Heat-bath dynamics of the paths of a 3-state Markov chain

A doubly infinite sequence of the letters a, b, c is a stationary Markov chain, whose transition matrix is [[4,1,1], [4,0,2], [1,4,1]]/6. At rate 1 each site is redrawn given all the others. Bound the generator's gap Δ in equilibrium.

All bounds are rounded outwards (lower ones down, upper ones up). The percentage width comes from the printed bounds, as does the percentage after “at least”, which is rounded down.

Minus the generator is H = Σhᵢ, with projectors hᵢ = 1 − (conditional average over site i). In each context, with a dot for that site, the odds of a:b:c are
16:4:1 in a·a
1:0:1 in a·b
4:2:1 in a·c
8:0:1 in b·a
1:0:2 in b·b
2:0:1 in b·c
4:16:1 in c·a
1:0:4 in c·b
1:8:1 in c·c
The moves connect all fillings of 2 or more sites, so only constants are invariant.

Path coupling gives Δ ≥ κ if a one-site difference between two copies always heals faster, by κ, than it spreads. The same update rule extends to forbidden configurations, so the copies may pass through those. The difference heals at rate 1, and spreads at the total variation by which it shifts a neighbour's law. When the site beyond is a, b, c, that is:
difference | left | right | worst total
a/b | 19/42, 5/9, 16/21 | 4/21, 1/6, 2/7 | 22/21
a/c | 4/21, 2/9, 19/210 | 4/7, 3/10, 18/35 | 50/63
b/c | 5/14, 1/3, 4/5 | 16/21, 2/15, 4/5 | 8/5
So κ = 1 − 8/5 = −3/5, which fails.

H² is H plus anticommutators, and only nearby ones can be negative. They obey {hᵢ,hⱼ} ≥ −c(hᵢ + hⱼ), with c the largest canonical correlation below 1 between the two sites, given the rest. The leading cases, one for each nonzero value:
context | joint weights | c²
a··a | [[64,16,4], [16,0,2], [4,16,1]] | 64827x² − 19502x + 144 = 0, x = 0.293
a··b | [[16,0,16], [4,0,8], [1,0,4]] | 2/45
a··c | [[16,8,4], [4,0,2], [1,8,1]] | 15435x² − 4648x + 81 = 0, x = 0.283
b··a | [[32,8,2], [0,0,0], [4,16,1]] | 20/63
b··b | [[8,0,8], [0,0,0], [1,0,4]] | 24²/(16·5·9·12) = 1/15
b··c | [[8,4,2], [0,0,0], [1,8,1]] | 29/105
c··a | [[16,4,1], [64,0,8], [4,16,1]] | 231525x² − 133700x + 576 = 0, x = 0.573
c··b | [[4,0,4], [16,0,32], [1,0,4]] | 0.0221
c··c | [[4,2,1], [16,0,8], [1,8,1]] | 220500x² − 134425x + 1296 = 0, x = 0.600
So c ≤ 0.775: H² ≥ (1 − 2c)H has coefficient −11/20 and fails.

The transfer matrix on a, b, c is [[4,1,1], [4,0,2], [1,4,1]]/6. From (x − 1)(12x² + 2x − 1) = 0 its top eigenvalue is 1, with left vector (22, 9, 8) and right (1, 1, 1). So P(aa) = 44/117, P(ab) = 11/117, P(ac) = 11/117, P(ba) = 2/13, P(bc) = 1/13, P(ca) = 4/117, P(cb) = 16/117, P(cc) = 4/117.

Upper bounds. A test function Σₓe^(ikx)uₓ gives Δ ≤ f/S, its Dirichlet form over its variance, per site. Below, [w] is 1 where the string w occurs and 0 elsewhere. For u = [b] − [c] at k = π, f sums probability × rate × |change|² over one direction of each move that contributes: a(b→a)a 22/351 × 16/21 × 1; a(b→a)c 11/351 × 4/7 × 1; a(c→a)a 11/702 × 16/21 × 1; a(c→a)b 22/351 × 1/2 × 1; a(c→a)c 11/702 × 4/7 × 1; a(c→b)a 11/702 × 4/21 × 4; a(c→b)c 11/702 × 2/7 × 4; b(c→a)a 1/78 × 8/9 × 1; b(c→a)b 2/39 × 1/3 × 1; b(c→a)c 1/78 × 2/3 × 1; c(b→a)a 32/351 × 4/21 × 1; c(b→a)c 16/351 × 1/10 × 1; c(c→a)a 2/351 × 4/21 × 1; c(c→a)b 8/351 × 1/5 × 1; c(c→a)c 2/351 × 1/10 × 1; c(c→b)a 2/351 × 16/21 × 4; c(c→b)c 2/351 × 4/5 × 4. S is the Fourier sum of the covariances at all distances, and both come from unrounded values. The best few distinct bounds from each length of string, with k the best multiple of π/2 or π/3 for each u:
u | mean | covariance at distance 0, 1, … | k | S | f | Δ ≤
[a] | 22/39 | 374/1521, 88/1521, 11/1014 | 0 | 66/169 | 173/945 | 0.469
[b] | 3/13 | 30/169, −9/169, 4/169 | π | 14/39 | 0.104 | 0.290
[a] − [c] | 14/39 | 974/1521, 233/1521, 127/4563 | 0 | 518/507 | 0.486 | 0.476
[b] − [c] | 1/39 | 662/1521, −274/1521, 605/9126 | π | 82/81 | 0.249 | 0.246
[bc] | 1/13 | 12/169, −1/169, 17/1521 | π | 40/351 | 842/12285 | 421/700
[cb] | 16/117 | 0.118, −256/13689, 160/13689 | π | 1808/9477 | 0.0838 | 0.440
[baa] | 4/39 | 140/1521, −16/1521, −16/1521 | π | 308/3159 | 61/819 | 0.764
[bcb] | 2/39 | 74/1521, −4/1521, 40/4563 | π | 254/3159 | 74/1365 | 0.675
Optimizing u on 2, 3, 4, 5, 6 sites (5, 14, 38, 104, 284 parameters, 0.4 s) gives Δ ≤ 0.228, 0.21584, 0.21559, 0.21559, 0.21559 at k = π.

Lower bounds. Let εₘ be the least nonzero level of m consecutive terms with the worst fixed boundary. Terms more than 1 apart commute, so their products are ≥ 0, and ‖h‖ ≤ 1. Squaring the block and adding its translates, as Knabe did, then gives Δ ≥ (mεₘ − 1)/(m − 1). Gosset and Mozgunov's weights j(m + 1 − j) on the terms give (35/32)(ε₅ − 1/7) at m = 5. A semidefinite program also finds a γ for which H² − γH splits into positive m-term pieces and positive distant products, so Δ ≥ γ.
m | largest matrix | εₘ ≥ | that boundary | Knabe | Gosset–Mozgunov | unknowns in the program | γ | seconds
2 | 8 | 0.2255 | c…c | none | none | 17 | 0.0192 | 0.04
3 | 22 | 0.2217 | c…c | none | none | 178 | 0.2095 | 0.07
4 | 60 | 0.2122 | c…c | none | 0.0145 | 1470 | 0.21547 | 1
5 | 164 | 0.2110 | c…c | 0.0137 | 0.0745 | – | not run | 0.07

So 0.21547 ≤ Δ ≤ 0.21559, a width of 0.056% of the upper bound. The level ε₅ ≤ 0.2111, with 30, 44, 15, 8, 3% of its energy on successive terms, lies at least 2.0% below Δ: the ends put it inside the bulk gap.